Two electrons in a tilted box with a barrier, in one dimension

Two electrons (ħ = m = 1) move in the continuum between hard walls at x = ±6, in the potential v(x) = 0.05x + 4χ[0.75, 1.25], where χ is 1 on its interval and 0 elsewhere. They have the softened Coulomb repulsion w(r) = 1/√(r² + 1). E is the lowest singlet, and E′ the lowest triplet.

Bounds, including those on w, one-electron levels and Onsager's cost, are rounded outwards (lower ones down, upper ones up). Gaps come from the printed numbers.

The lowest one-electron levels are:
orbital | free wavenumber | energy to first order in v | certified at least
1 | (1/12)π | 0.034 + 0.311 | −0.039
2 | (1/6)π | 0.137 + 0.084 | 0.266
3 | (1/4)π | 0.308 + 0.167 | 0.357
4 | (1/3)π | 0.548 + 0.246 | 0.742
5 | (5/12)π | 0.857 + 0.032 | 0.928
Dropping w gives E ≥ −2 × 0.039 = −0.078, and w ≥ w(12) ≥ 0.083 raises that to 0.005.

Onsager: w is positive definite, so the two electrons with countercharges 0.9 and 0.4 at −3.5 and 2.5 have energy ≥ 0, self-terms included. In place of their repulsion, v gains 0.9w(|x + 3.5|) + 0.4w(|x − 2.5|), at a cost of ½(2 + 0.9² + 0.4²)w(0) + 0.36w(6) ≤ 1.545. The new levels give E ≥ 2 × 0.608 − 1.545 = −0.329, worse than dropping w.

A preliminary trial state gives E ≤ 0.47. Bazley's inequality w ≥ P[P(w + c)⁻¹P]⁻¹P − c holds for any projection P and shift c > 0. If P keeps the orbital products with energy under the cutoff 0.47 + c, all others stay at or above 0.47, and a finite matrix gives the bound. For the orbitals (1,1) alone, ⟨w⟩ ≈ 0.645 would become 1/1.2927 − 0.2 ≈ 0.574 at c = 0.2. The cutoff 0.67 keeps five singlets and gives 0.466. The best trial state's main configurations in the first eight orbitals have these uncertified weights.
orbitals | energy | in that matrix's lowest state | in the best trial state
(1,3) | −0.039 + 0.357 = 0.318 | 0.4938 | 0.5477
(1,1) | −2 × 0.039 = −0.078 | 0.3925 | 0.3290
(1,2) | −0.039 + 0.266 = 0.227 | 0.0709 | 0.0740
(2,2) | 2 × 0.266 = 0.532 | 0.0413 | 0.0385
(1,4) | −0.039 + 0.742 = 0.703 | left out | 0.0063
(2,3) | 0.266 + 0.357 = 0.623 | 0.0015 | 0.0021
(1,5) | −0.039 + 0.928 = 0.889 | left out | 0.0019
all others | – | under 0.0005 | 0.0005

Rayleigh–Ritz gives upper bounds, and gaps are relative to w's effect, 0.546.
c | cutoff | states | lower | upper | gap | time
0.2 | 0.67 | 5 | 0.4664 | 0.4733 | 1.3% | 30 ms
1 | 1.47 | 13 | 0.46824 | 0.46888 | 0.12% | 30 ms
3 | 3.47 | 36 | 0.468369 | 0.468436 | 0.012% | 30 ms
10 | 10.47 | 114 | 0.468380 | 0.468416 | 0.0066% | 40 ms
30 | 30.47 | 340 | 0.468379 | 0.468415 | 0.0066% | 0.14 s
So 0.468380 ≤ E ≤ 0.468415. The trial state has ⟨w⟩ ≈ 0.274 and largest natural occupations 1.653, 0.312, 0.035, under 0.001.

The same method encloses the other state.
state | bound without w | main orbitals and weight | lower | upper | minus E
lowest triplet | 0.227 | (1,3), 88% | 0.477086 | 0.477114 | [0.008671, 0.008734]

Other repulsions give:
w | E | E′ − E
0.1/√(r² + 1) | [−0.01323, −0.01321] | [0.27890, 0.27896]
0.25/√(r² + 1) | [0.07961, 0.07963] | [0.23956, 0.23963]
0.5/√(r² + 1) | [0.22588, 0.22590] | [0.16311, 0.16318]
1.5/√(r² + 1) | [0.55633, 0.55636] | [0.00033, 0.00039]